Two equal rooms joined by one door

The hard box 0 < x < 22, 0 < y < 9 has a thin hard wall at x = 11, open for 2 < y < 7. Bound the lowest levels of the continuum −∇².

Bounds, including those on the lowest level's shift, are rounded outwards (lower ones down, upper ones up). Gaps and the shift come from the printed numbers.

Without the wall, the first levels are 565π²/39204 = 0.1422 and 202π²/9801 = 0.20341. With the door shut, the first is 202π²/9801 = 0.20341. At energy E, the mode sin qy with q = mπ/9 has κ = √(q² − E), and with unit value at the wall and zero at both ends, its slope drops there by D = 2κ coth 11κ.

Weinstein's method lowers the levels by relaxing ψ = 0 on the wall to the single condition ∫gψ dy = 0. Take g = 1 on (0, 1.75), 6 on (1.75, 2), 6 on (7, 7.25) and 1 on (7.25, 9), so that G = ∫g sin qy dy = [1 + 5 cos(7q/4) − 6 cos(2q) + 6 cos(7q) − 5 cos(29q/4) − cos(9q)]/q. At E = 0.167:

m | κ | D | G | G²/D ≤
1 | 0.2124924i | −0.40932 | 2.8619 | −20.00
3 | 0.96417 | 1.92834 | 5.16790 | 13.85
5 | 1.697 | 3.394 | 1.899 | 1.07
7 | 2.409 | 4.818 | −1.764 | 0.65
9 | 3.115 | 6.230 | −0.932 | 0.14
11 | 3.818 | 7.636 | 2.339 | 0.72
13 | 4.5194 | 9.039 | 2.734 | 0.83
15 | 5.220 | 10.44 | −0.317 | 0.01
17 | 5.920 | 11.84 | −2.179 | 0.41
19 | 6.620 | 13.24 | −0.220 | 0.01

The modes that the table skips have G = 0. The later terms add at most 1.51, for a total of at most −0.8. A negative total means that the constraint removes the one level below E, so λ₁ ≥ 0.167. From above, let ψ solve −∇²ψ = Eψ in each room. Across the door it is piecewise linear, with 0 at the ends and 1 at 2.5, 2 at 4.5 and 1 at 6.5. Its transform is F = [−2 sin(2q) + 3/2 sin(5q/2) + sin(9q/2) + 3/2 sin(13q/2) − 2 sin(7q)]/q². At E = 0.171:

m | κ | D | F | F²D ≤
1 | 0.221705i | −0.5234 | 5.9664 | −18.63
3 | 0.9621 | 1.924 | −2.703 | 14.06
5 | 1.6956 | 3.391 | −0.148 | 0.08
7 | 2.4082 | 4.8164 | 0.4050 | 0.80
9 | 3.1143 | 6.229 | 0.405 | 1.03
11 | 3.8174 | 7.635 | −0.370 | 1.05
13 | 4.519 | 9.038 | −0.155 | 0.22
15 | 5.220 | 10.44 | 0.145 | 0.22
17 | 5.920 | 11.84 | 0.1667 | 0.33
19 | 6.619 | 13.24 | −0.133 | 0.24

The modes that the table skips have F = 0. The later terms add at most 0.39, for a total of at most −0.21. This has the sign of ∫|∇ψ|² − Eψ², so λ₁ ≤ 0.171. With several functions of each kind the sums become matrices, whose negative eigenvalues count the levels. The first row below starts afresh, with a constant g on each piece of wall and a single hat function in each door, and later rows subdivide these, most finely near the wall's tips. Levels that the first row already fixes to within 0.05% are left out.

functions g, ψ | λ₁ | λ₃ | λ₅ | λ₁'s gap/shift | time
2, 1 | 0.162 to 0.178 | 0.329 to 0.357 | 0.551 to 0.569 | 46% | 0.1 s
8, 5 | 0.1682 to 0.1703 | 0.3389 to 0.3428 | 0.5572 to 0.5599 | 6.1% | 0.2 s
14, 11 | 0.16874 to 0.16918 | 0.3399 to 0.3408 | 0.5576 to 0.5581 | 1.3% | 0.2 s
28, 23 | 0.168906 to 0.168954 | 0.3402 to 0.3404 | 0.5577 to 0.5579 | 0.14% | 0.2 s

The shift of λ₁ from the shut room is 0.03445 to 0.03451, and the table divides by the first. This shift is also the splitting from the lowest odd state, since that ignores the door.